How much do the electrons of Os³²⁺ repel?

Os³²⁺ (ruthenium-like osmium) has 44 electrons and a fixed nucleus, with H = Σᵢ(−½∇ᵢ² − 76/rᵢ) + W (continuum, nonrelativistic, atomic units), where W sums 1/rᵢⱼ over 946 pairs. Bound ⟨W⟩ and ⟨Σ1/rᵢ⟩ in an exact ground state, of energy E.

Bounds are rounded outwards (lower ones down, upper ones up). The gap and percentages come from the printed numbers.

The Hartree–Fock determinant [Kr] 4d⁸ ³F gives E ≤ −15754. So for any number t, a lower bound L on H + tW gives, in the ground state, t⟨W⟩ ≥ L − E ≥ L + 15754. Smearing the 44 electrons to Gaussians of width s lowers their repulsion, and their difference from a screening charge (charges q shaped like exp(−r²/a²)) has a positive Coulomb energy. Dropping that square gives Onsager's inequality W ≥ Σᵢu(rᵢ) − D, with u(r) = maxₛ[Σq erf(r/√(a² + s²))/r − 1/(√(2π)s)] and D = ΣΣqq′/√(π(a² + a′²)). That leaves independent electrons, whose lowest levels we add up. At t = 0, (q, a) = (1.6, 0.019), (5.9, 0.054), (16.2, 0.14), (20.1, 0.36) gives D ≤ 4037.80 (the unrounded sum of self-energies near 53.8, 257, 748, 448 and cross terms near 186, 207, 101, 719, 368, 951). At a few radii, with one term for each Gaussian and the smeared electron's self-energy last, adding the terms as rounded:

r | best s | u(r) | screened charge 76 − ru
0.01 | 0.013 | 74 + 119 + 130 + 63 − 31 = 355 | 72.5
0.02 | 0.016 | 60 + 113 + 129 + 63 − 25 = 340 | 69.2
0.05 | 0.025 | 31.2 + 90.3 + 123.4 + 62.4 − 16.0 = 291.3 | 61.4
0.1 | 0.039 | 16.0 + 57.0 + 108.5 + 61.1 − 10.2 = 232.4 | 52.8
0.2 | 0.067 | 8.0 + 29.5 + 75.5 + 56.3 − 6.0 = 163.3 | 43.3
0.5 | 0.17 | 3.20 + 11.80 + 32.36 + 37.16 − 2.35 = 82.17 | 34.9
1 | 0.40 | 1.60 + 5.90 + 16.19 + 19.93 − 1.00 = 42.62 | 33.4

Lower bounds on the filled levels of −½∇² − 76/r + u are 1s² −2548.89, 2s² −465.60, 2p⁶ −450.27, 3s² −144.50, 3p⁶ −137.21, 3d¹⁰ −123.35, 4s² −61.72, 4p⁶ −58.48, 4d⁸ −52.53, so E ≥ −11970.92 − 4037.80 ≥ −16009. That gap, 255 or 1.6% of the upper bound's size, gets divided by t, so t can't be small, while a large t distorts the atom.

The ground state's kinetic energy is |E| (virial theorem), so rescaling it gives the sharper 2|E| − t⟨W⟩ ≤ 2√(|E||L|). As |E| − √(|E||L|) grows with |E| here, 15754 may stand for |E|. The table shows both versions.

t | L | ⟨W⟩, plain | ⟨W⟩, rescaled
−1 | −20216 | ≤ 4462 | ≤ 4185
−0.95 | −19983 | ≤ 4452 | ≤ 4188
−0.7 | −18851 | ≤ 4425 | ≤ 4226
−0.5 | −17989 | ≤ 4470 | ≤ 4322
−0.3 | −17166 | ≤ 4707 | ≤ 4606
−0.15 | −16576 | ≤ 5480 | ≤ 5411
0.15 | −15466 | ≥ 1920 | ≥ 1928
0.3 | −14947 | ≥ 2690 | ≥ 2725
0.5 | −14295 | ≥ 2918 | ≥ 2988
0.7 | −13692 | ≥ 2945 | ≥ 3048
1 | −12911 | ≥ 2843 | ≥ 2984
1.5 | −11941 | ≥ 2542 | ≥ 2717

At t = −1, the repulsion is gone, and L = −76²(2/2 + 8/8 + 18/18 + 16/32). Hence ⟨W⟩ ≤ 2(15754 − √(15754 × 20216))/(−1) ≤ 4185.

At t = 0.7, with u and D multiplied by 1.7, (q, a) = (1.8, 0.02), (6.6, 0.062), (17.5, 0.18), (17.5, 0.6) gives 1.7D ≤ 5339.41 (the unrounded sum of self-energies near 110, 476, 1154, 346 and cross terms near 350, 334, 101, 1164, 367, 938) and, per electron, the lower bounds 1s² −2387.28, 2s² −347.34, 2p⁶ −325.07, 3s² −65.08, 3p⁶ −55.75, 3d¹⁰ −37.93, 4s² −10.60, 4p⁶ −7.61, 4d⁸ −2.73, so H + tW ≥ −8352.32 − 5339.41 ≥ −13692. Hence ⟨W⟩ ≥ 2(15754 − √(15754 × 13692))/0.7 ≥ 3048.

So 3048 ≤ ⟨W⟩ ≤ 4185, around the determinant's 3896. The width is 29% of that value and 4.5 times the energy gap, and rescaling removed 23% of the plain interval. The virial theorem also gives 76⟨Σ1/rᵢ⟩ = ⟨W⟩ + 2|E|, so ⟨Σ1/rᵢ⟩ is between (3048 + 31508)/76 ≥ 454 and (4185 + 32018)/76 ≤ 477. The determinant has 2 × 75.5 + 2 × 17.7 + 6 × 17.8 + 2 × 6.9 + 6 × 6.8 + 10 × 6.8 + 2 × 3.3 + 6 × 3.2 + 8 × 3.1 ≈ 466, subshell by subshell. The ratio of repulsion to nuclear attraction, ⟨W⟩/(⟨W⟩ + 2|E|), lies between 0.086 and 0.118.